Critical couplings of the tail 1/r⁶ with interior 2/r − 1, from Birman–Schwinger traces

In the continuum in three dimensions, H = −∇² − g v(r) (ħ = 1, mass ½), with v(r) = 2/r − 1 for r < 1 and v(r) = 1/r⁶ beyond. Bound states with ℓ = 0 appear at couplings g₁ < g₂ < …. Bound the first two from the sums Tₙ = Σⱼ gⱼ⁻ⁿ, then repeat for ℓ = 1 and for ℓ = 2.

Bounds are rounded outwards (lower ones down, upper ones up). Percentages come from the printed numbers.

At zero energy and r < 1 the radial function is f, with f″ + 2f′/r = −g v f and f(0) = 1, and for r > 1 the decaying radial function is h/r, with h″ = −g v h and h(∞) = 1. They match when the Jost function D(g) = f h + (f′h − f h′), at r = 1, vanishes. In f = Σ(−g)ⁿfₙ and h = Σ(−g)ⁿhₙ, each order multiplies by v and then turns r^p into r^(p+2)/((p + 2)(p + 3)) inside, and r^(−p) into r^(2−p)/((p − 2)(p − 1)) outside. With D = Σ(−g)ⁿdₙ:

f₁ = r − r²/6 and h₁ = 1/(20r⁴), so at r = 1, f₁ = 5/6, f₁′ = 2/3, h₁′ = −1/5
d₁ = 3/2 + 1/4 = 7/4 = 1.75
f₂ = r²/3 − r³/9 + r⁴/120 and h₂ = 1/(1440r⁸), so at r = 1, f₂ = 83/360, f₂′ = 11/30, h₂′ = −1/180
d₂ = 43/72 + 29/120 + 1/160 = 1217/1440 ≈ 0.8451389
f₃ = r³/18 − r⁴/36 + 23r⁵/5400 − r⁶/5040 and h₃ = 1/(224640r¹²), so at r = 1, f₃ = 2407/75600, f₃′ = 143/1890, h₃′ = −1/18720
d₃ = 43/400 + 547/7200 + 49/8640 + 1/17280 = 5449/28800 ≈ 0.1892014
d₄ ≈ 0.02445438, d₅ ≈ 0.002060620, d₆ ≈ 0.0001222797

Decimals are shown rounded, and later steps use unrounded values. D is the determinant Π(1 − g/gⱼ) of a positive kernel, so T₁ = d₁, T₂ = d₁T₁ − 2d₂, and so on by Newton's identities:

T₂ = 49/16 − 1217/720 = 247/180 ≈ 1.372222
T₃ = 1729/720 − 8519/5760 + 5449/9600 = 149/100 = 1.49
T₄ = 1043/400 − 300599/259200 + 38143/115200 − 64602767/660441600 = 8673799/5159700 ≈ 1.681067
T₅ ≈ 1.909744, T₆ ≈ 2.172543

Positivity means Tₙ^(−1/n) < g₁ < Tₙ₋₁/Tₙ. By Bonferroni's inequalities, the first zero of D cut off at order n is a lower bound for odd n and an upper one for even n. A validated node count gives 0.87871069 < g₁ < 0.87871070, and brackets give each printed bound's relative error, from the middle of that interval.

n | Tₙ^(−1/n) | Tₙ₋₁/Tₙ | zero at order n
1 | 0.571 (35%) | none | 0.571 (35%)
2 | 0.853 (2.9%) | 1.276 (45%) | none
3 | 0.8755 (0.37%) | 0.921 (4.8%) | 0.859 (2.2%)
4 | 0.87822 (0.056%) | 0.8864 (0.88%) | 0.8804 (0.19%)
5 | 0.878627 (0.0095%) | 0.8803 (0.18%) | 0.878626 (0.0096%)
6 | 0.878695 (0.0018%) | 0.87904 (0.037%) | 0.8787140 (0.00038%)

Four traces also define a 2×2 Ritz problem, (T₁ − gT₂)(T₃ − gT₄) = (T₂ − gT₃)², or g² − 10.34934g + 8.356776 = 0. Its roots G₁ ≈ 0.88277 and G₂ ≈ 9.4666 give g₁ ≤ 0.8828, 1.9 times closer than T₃/T₄, and g₂ ≤ 9.47. Taking G₂⁻⁴ ≈ 0.000125 out of T₄ raises that trace's bound from 0.878220 to g₁ ≥ 0.878237, which removes 3.5% of its error. Taking G₁⁻² ≈ 1.2832 out of T₂ gives g₂ ≥ 3.35, which is 18% below the node count's g₂ ≈ 4.0775.

For ℓ = 1, the divisors are (p + 2)(p + 5) and (p − 2)(p + 1), and D = f h + (f′h − f h′)/3:
f₁ = r/2 − r²/10 and h₁ = 1/(28r⁴), so at r = 1, f₁ = 2/5, f₁′ = 3/10, h₁′ = −1/7
d₁ = 1/2 + 1/12 = 7/12 ≈ 0.5833333
f₂ = r²/10 − 7r³/180 + r⁴/280 and h₂ = 1/(2464r⁸), so at r = 1, f₂ = 163/2520, f₂′ = 41/420, h₂′ = −1/308
d₂ = 7/72 + 31/840 + 1/672 = 1367/10080 ≈ 0.1356151
f₃ = r³/90 − 2r⁴/315 + 29r⁵/25200 − r⁶/15120 and h₃ = 1/(443520r¹²), so at r = 1, f₃ = 221/37800, f₃′ = 67/5040, h₃′ = −1/36960
d₃ = 37/3600 + 1387/211680 + 47/73920 + 1/88704 = 813907/46569600 ≈ 0.01747722
d₄ = 646693/447068160
T₂ = 49/144 − 1367/5040 = 29/420 ≈ 0.06904762
T₃ = 29/720 − 1367/17280 + 813907/15523200 = 19793/1455300 ≈ 0.01360063
T₄ = 19793/2494800 − 39643/4233600 + 813907/79833600 − 646693/111767040 = 289/97020 ≈ 0.002978767
Then g² − 38.57675g + 152.9561 = 0, so 4.280 ≤ g₁ ≤ 4.49 and, from T₃, 7.3 ≤ g₂ ≤ 34.1.

For ℓ = 2, the divisors are (p + 2)(p + 7) and (p − 2)(p + 3), and D = f h + (f′h − f h′)/5:
f₁ = r/3 − r²/14 and h₁ = 1/(36r⁴), so at r = 1, f₁ = 11/42, f₁′ = 4/21, h₁′ = −1/9
d₁ = 3/10 + 1/20 = 7/20 = 0.35
f₂ = r²/21 − 5r³/252 + r⁴/504 and h₂ = 1/(3744r⁸), so at r = 1, f₂ = 5/168, f₂′ = 11/252, h₂′ = −1/468
d₂ = 97/2520 + 107/7560 + 1/1440 = 1613/30240 ≈ 0.05333995
f₃ = r³/252 − 11r⁴/4536 + r⁵/2100 − r⁶/33264 and h₃ = 1/(763776r¹²), so at r = 1, f₃ = 709/356400, f₃′ = 157/35640, h₃′ = −1/63648
d₃ = 31/10800 + 157/90720 + 151/786240 + 1/224640 = 113159/23587200 ≈ 0.004797475
d₄ ≈ 0.0002902727
T₂ = 49/400 − 1613/15120 = 299/18900 ≈ 0.01582011
T₃ = 299/54000 − 1613/86400 + 113159/7862400 = 3097/2457000 ≈ 0.001260480
T₄ ≈ 0.0004411681 − 0.0008438436 + 0.0016791162 − 0.0011610909 ≈ 0.0001153498
Then g² − 86.56099g + 808.7425 = 0, so 9.64 ≤ g₁ ≤ 10.66 and, from T₃, 13.2 ≤ g₂ ≤ 76.0.

In these two cases node counts give g₁ ≈ 4.3193 and 9.8857, and g₂ ≈ 10.127 and 18.347, so g₂/g₁ goes from 4.64 to 2.34 and 1.86. Bargmann's 1/T₁ now falls short of g₁ by 60% and 71%, and T₂^(−1/2) by 12% and 20%. Since 9.47 < 9.64, the second ℓ = 0 level binds before the first ℓ = 2 level.